Pair binding on a six-site piece of the triangular lattice in the repulsive Hubbard model, over a range of U

The sites, with one orbital each, lie on a triangular grid:

 1   2   3   4
   5       6

The seven nearest-neighbour bonds are 1–2–3–4, 1–5, 2–5, 3–6 and 4–6. The Hamiltonian is H = −t Σ hᵢⱼ + U Σ nᵢ↑nᵢ↓, where hᵢⱼ = Σσ (c†ᵢσ cⱼσ + h.c.) hops along a bond. Here t = 1, so energies are in units of t.

E(N) is the lowest energy of this finite model with N electrons, and Δ = E(10) + E(8) − 2E(9) is negative when a pair binds. What is its sign throughout 2 ≤ U ≤ 4?

Lower bounds are rounded down, intervals where Δ's sign is proved are rounded inwards, and those that contain a change of sign outwards. Percentages come from the printed intervals.

The one-electron levels are −2.414, −1.732, 0.414, 1 (twice) and 1.732, so nine free electrons leave an open shell, with three in the two orbitals at 1. Values on a grid prove nothing in between, but each E is a minimum of functions linear in U, and so is concave. It therefore lies above the chord through any two lower bounds, between their points, and below the straight line ⟨H(U)⟩ of any one trial state, whose slope is that state's number of doubly occupied sites. The lower bounds below come from verified Cholesky factorizations (the numbers of multiplets are 225 for N = 8, 90 for N = 9 and 36 for N = 10; 0.1 s in all), and the lines from the lowest state at each point, rounded upwards.

U | E(8) ≥ | line above E(8) | E(9) ≥ | line above E(9) | E(10) ≥ | line above E(10)
2 | −0.8735 | −5.2527 + 2.1897U | 2.0731 | −4.2906 + 3.1819U | 5.0036 | −3.3225 + 4.1631U
2.5 | 0.2122 | −5.1739 + 2.1545U | 3.6561 | −4.2225 + 3.1515U | 7.0787 | −3.2669 + 4.1383U
3 | 1.2822 | −5.0981 + 2.1269U | 5.2255 | −4.1549 + 3.1269U | 9.1426 | −3.2112 + 4.118U
3.4 | 2.1293 | −5.0414 + 2.1091U | 6.4679 | −3.732 + 3.0001U | 10.7870 | −3.1678 + 4.1044U
4 | 3.3881 | −4.9639 + 2.0881U | 8.2679 | −3.732 + 3.0001U | 13.2444 | −3.1058 + 4.0876U

The lines above the mean of E(8) and E(10) from U = 2.5 and 3 meet at U ≈ 2.745303, at a height of 4.4174. The rival chord, under E(9), is at 4.4261 there and clears both ends too, so Δ < 0 on that whole interval. Between U = 3.4 and 4, the chord under E(9) minus the line −4.1046 + 3.10675U above the mean of E(8) and E(10) goes from 0.00955 to −0.0545, which gives Δ < 0 from 3.4 up to 3.489. Between U = 4 and 3.4, the chord under the mean of E(8) and E(10) minus the line −3.732 + 3.0001U above E(9) goes from 0.04785 to −0.01019, which gives Δ > 0 from 4 down to 3.506. The points were chosen one at a time, each near the middle of a long stretch that was still open. Using every interval's chords and the lines from its two ends, they decide this much:

point added | proved | share of the range left open
2 and 4 | Δ < 0 on (2, 2.1); Δ > 0 on (3.62, 4) | 76%
3 | Δ < 0 on (2, 2.32) and (2.58, 3.15); Δ > 0 on (3.54, 4) | 33%
3.4 | Δ < 0 on (2, 2.32) and (2.58, 3.48); Δ > 0 on (3.51, 4) | 15%
2.5 | Δ < 0 on (2, 3.489); Δ > 0 on (3.506, 4) | 0.85%

Δ changes sign somewhere in 3.489 ≤ U ≤ 3.506. Repulsion alone thus binds a pair here: at U = 3, two copies of the cluster gain at least 0.0256 (in units of t) by holding 8 and 10 electrons instead of 9 each.